Enclosing the natural occupation numbers of CH₂CHCHCHCHCHNH

C₆H₈N is the planar all-trans zigzag CH₂–CH–CH–CH–CH–CH–NH, numbered 1 to 7 in that order. Its chain bonds lie in the yz plane at ±30° to +y, with the even atoms towards +z, and all its angles are 120°, with the zigzag continued by the H on N7. It has C1–C2 = 1.37, C2–C3 = 1.43, C3–C4 = 1.40, C4–C5 = 1.39, C5–C6 = 1.44, C6–N7 = 1.29, C–H = 1.09 and N–H = 1.01 Å. Ĥ is the Coulomb Hamiltonian of 7 π electrons (44 more are frozen) in 7 orbitals: π₁² π₂² π₃² π₄¹ of Hartree–Fock (ROHF) in cc-pVDZ, and the 3 virtual π combinations closest to the STO-3G space. Its rounded integrals define a finite-basis problem, not the continuum one. Energies are in mEh, with totals counted from E(ROHF) = −286.245 Eh. The spin-averaged Fock levels are π₁ −483 (24% on C6), π₂ −432 (26% on C2), π₃ −350 (25% on C4), π₄ −111 (48% on C3), π₅ 211 (26% on C4), π₆ 326 (28% on C2) and π₇ 406 (25% on C4). Percentages are uncertified weights of orbitals on atoms and, below, of vectors in excitations i → a of the ROHF determinant (only the largest are listed).

ψ is the lowest of 784 ²A″ states (in Cs), and n₁ ≥ … ≥ n₇ are the eigenvalues of its spin-summed one-electron density matrix. Given sharp floors L under its energy and β under the next level, bound them from the energies E and occupations of trial states φ: configuration interaction truncated by excitation rank. Bounds are rounded outwards. Widths are taken from the printed bounds; other table entries, intermediate steps and diagnostics use unrounded values.

As an exception, sums of occupations come from their rounded bounds. The margin (±) from Weyl's inequality is rounded up.

The second ²A″ level (50% π₃ → π₄), rounded down, is β = 17. A verified Cholesky factorization of Ĥ − β plus a rank-one term proves that only ψ lies below it (this step needs the whole matrix, and is not timed below). A converged Temple bound gives L ≈ −92.6161. By Eckart, the angle between φ and ψ has sin²θ ≤ (E − L)/(β − L). Half of any orbital's occupation is a probability, sin²α, and no measurement separates two states by more than their angle, so α moves by at most θ. By min–max this holds for each n_k.

CISDT lies 3.0224 above L, so θ ≤ arcsin √(3.0224/109.616) ≈ 0.1669. Its n₅ = 0.1060 has α = 0.2323, so ψ's lies between 2 sin²(0.2323 − θ) and 2 sin²(0.2323 + θ), in [0.008, 0.303]. Its n₃ = 1.8975 has α = 1.3424, so ψ's lies between 2 sin²(1.3424 − θ) and 2 sin²(1.3424 + θ), in [1.703, 1.993]. Weyl's inequality with the trace distance gives only n₅ = 0.1060 ± 0.333, which does not even prove it positive. The last column divides by the uncertified true n₅ = 0.115.
φ | dimension | ms to find φ | E − L | θ ≤ | true θ (uncertified) | n₃ of φ | of ψ | n₅ of φ | of ψ | width/n₅
ROHF | 1 | <0.1 | 92.6 | 1.17 | 0.40 | 2 | [0.310, 2] | 0 | [0, 1.690] | 15
CIS | 25 | 0.4 | 67.2 | 0.900 | 0.30 | 1.9611 | [0.514, 2] | 0.0387 | [0, 1.486] | 13
CISD | 169 | 3 | 7.74 | 0.269 | 0.092 | 1.9133 | [1.575, 2] | 0.0901 | [0, 0.432] | 3.8
CISDT | 465 | 28 | 3.02 | 0.167 | 0.047 | 1.8975 | [1.703, 1.993] | 0.1060 | [0.008, 0.303] | 2.6
CISDTQ | 705 | 72 | 0.168 | 0.0393 | 0.0094 | 1.8897 | [1.851, 1.923] | 0.1140 | [0.080, 0.154] | 0.64
CISDTQ5 | 777 | 81 | 0.0295 | 0.0165 | 0.0035 | 1.8891 | [1.873, 1.904] | 0.1146 | [0.099, 0.131] | 0.28

With CISDTQ5's θ ≤ 0.0165:
occupation | φ's natural orbital | in φ | α | in ψ
n₁ | 91% π₁ | 1.9460 | 1.4057 | [1.934, 1.957]
n₂ | 88% π₂ | 1.9286 | 1.3807 | [1.915, 1.941]
n₃ | 97% π₃ | 1.8891 | 1.3330 | [1.873, 1.904]
n₄ | 99% π₄ | 1.0044 | 0.7876 | [0.971, 1.038]
n₅ | 100% π₅ | 0.1146 | 0.2418 | [0.099, 0.131]
n₆ | 100% π₆ | 0.0677 | 0.1850 | [0.056, 0.081]
n₇ | 100% π₇ | 0.0496 | 0.1582 | [0.039, 0.061]

The weak occupations, from n₅ on, add up to [0.194, 0.273], while 7 less the others gives [0.16, 0.31]. Between 0.02 and 1.98, a common rule for choosing active orbitals, lie n₁ to n₇, and provably no others. Lowering L by 0.1 would widen n₅ to [0.084, 0.149], by 1 to [0.041, 0.221] and by 10 to [0, 0.521].

Varying C4–C5, with new orbitals, CISDTQ5 gives:
C4–C5 | E − L | β − L | θ ≤ | n₃ of φ | of ψ | n₅ of φ | of ψ
1.20 Å | 0.0280 | 134 | 0.0145 | 1.9102 (π₃) | [1.897, 1.922] | 0.0934 (π₅) | [0.081, 0.106]
1.39 Å | 0.0295 | 110 | 0.0165 | 1.8891 (π₃) | [1.873, 1.904] | 0.1146 (π₅) | [0.099, 0.131]
1.50 Å | 0.0433 | 108 | 0.0201 | 1.8856 (π₃) | [1.866, 1.904] | 0.1184 (π₅) | [0.100, 0.139]
1.70 Å | 0.0608 | 119 | 0.0226 | 1.8921 (π₃) | [1.870, 1.912] | 0.1121 (π₅) | [0.092, 0.134]